Frustrating spins 1/2 and 1 on a wheel of 10 with spokes to alternate sites

Sites 1, 3, 6, 9 have spin s = 1; sites 2, 4, 5, 7, 8, 10, 11 have spin s = 1/2. H = Σ J Sᵢ·Sⱼ over 15 bonds:
J = 1 on 1–2, 1–10, 2–3, 3–4, 5–6, 5–11, 6–7, 7–11, 8–9, 9–10
J = −1 on 3–11, 4–5, 7–8, 9–11
J = x on 1–11
As x rises from 0, bound the first point x* at which the ground state's total spin changes.

Bounds are rounded outwards (lower ones down, upper ones up), and the intercepts and slopes of the states' lines are rounded up. Percentages come from the printed bounds.

Write H = A + xB. For x ≤ 0, Lieb–Mattis applies to the sublattices {1,3,6,9,11} and {2,4,5,7,8,10}, of spins 4×1 + 1/2 = 9/2 and 6×1/2 = 3, so S = 3/2. Let E be the lowest energy with S = 3/2, and F that of the other 7 sectors. Certified diagonalization (0.1 s) gives, at x = 0:
S | multiplets | energy ≥ | slope ⟨B⟩ ≤
1/2 | 352 | −7.626 | −0.012
3/2 | 526 | −8.217 | 0.388
5/2 | 480 | −7.184 | 0.413
7/2 | 311 | −5.905 | 0.431
9/2 | 146 | −4.357 | 0.450
The 3 sectors left out have energy ≥ −2.207.

Split B into solvable pieces:
  S₁·S₁₁ ≥ −(1/2)×(1 + 1) = −1
So B ≥ −1. By Weyl, F ≥ −7.626 − x while E's state at x = 0 gives E ≤ −8.216 + 0.388x, so x* ≥ 0.59/1.388 ≥ 0.425.

E and F are concave, so they lie above their chords and below their states' lines ⟨A⟩ + x⟨B⟩. The spin holds while one of E's lines is under F's chords, and has changed once one of F's lines is under E's chords. A coarse scan first finds the spin changed at x = 1, so start there.
x = 1: E ≥ −7.914 with line −8.08 + 0.168x, and F ≥ −8.034 (S = 1/2) with line −7.345 − 0.688x.
  −8.08 + 0.168x minus F's chord is −0.454 at 0 and 0.122 at 1, so x* ≥ 1×0.454/0.576 ≥ 0.788.
  −7.345 − 0.688x minus E's chord is 0.872 at 0 and −0.119 at 1, so x* ≤ 1×0.872/0.991 ≤ 0.880.
x = 0.85: E ≥ −7.944 with line −8.133 + 0.224x, and F ≥ −7.935 (S = 1/2) with line −7.396 − 0.632x.
  [0, 0.85] is safe: at worst, at 0.85, −7.942 < −7.935.
  −8.133 + 0.224x minus F's chord is −0.0076 at 0.85 and 0.125 at 1, so x* ≥ 0.85 + 0.15×0.0076/0.1326 ≥ 0.8585.
  −7.396 − 0.632x minus E's chord is 0.0108 at 0.85 and −0.114 at 1, so x* ≤ 0.85 + 0.15×0.0108/0.1248 ≤ 0.8630.
x = 0.865: E ≥ −7.9398 with line −8.1287 + 0.2185x, and F ≥ −7.9442 (S = 1/2) with line −7.3913 − 0.639x.
  −8.1287 + 0.2185x minus F's chord is −0.007975 at 0.85 and 0.0045025 at 0.865, so x* ≥ 0.85 + 0.015×0.007975/0.0124775 ≥ 0.8595.
  −7.3913 − 0.639x minus E's chord is 0.00955 at 0.85 and −0.004235 at 0.865, so x* ≤ 0.85 + 0.015×0.00955/0.013785 ≤ 0.8604.

So 0.8595 ≤ x* ≤ 0.8604. The width is 0.10% of the lower end, and Weyl's bound reached 49% of that end. To first order in x, S = 1/2 would cross at (−7.626 + 8.217)/(0.388 + 0.012) ≈ 1.48. Classical spins start to cant near 0.706. Further diagonalization finds a ground state with S = 1/2 at x = 0.863, 1, 1.5, 2, 3, 5 and 10.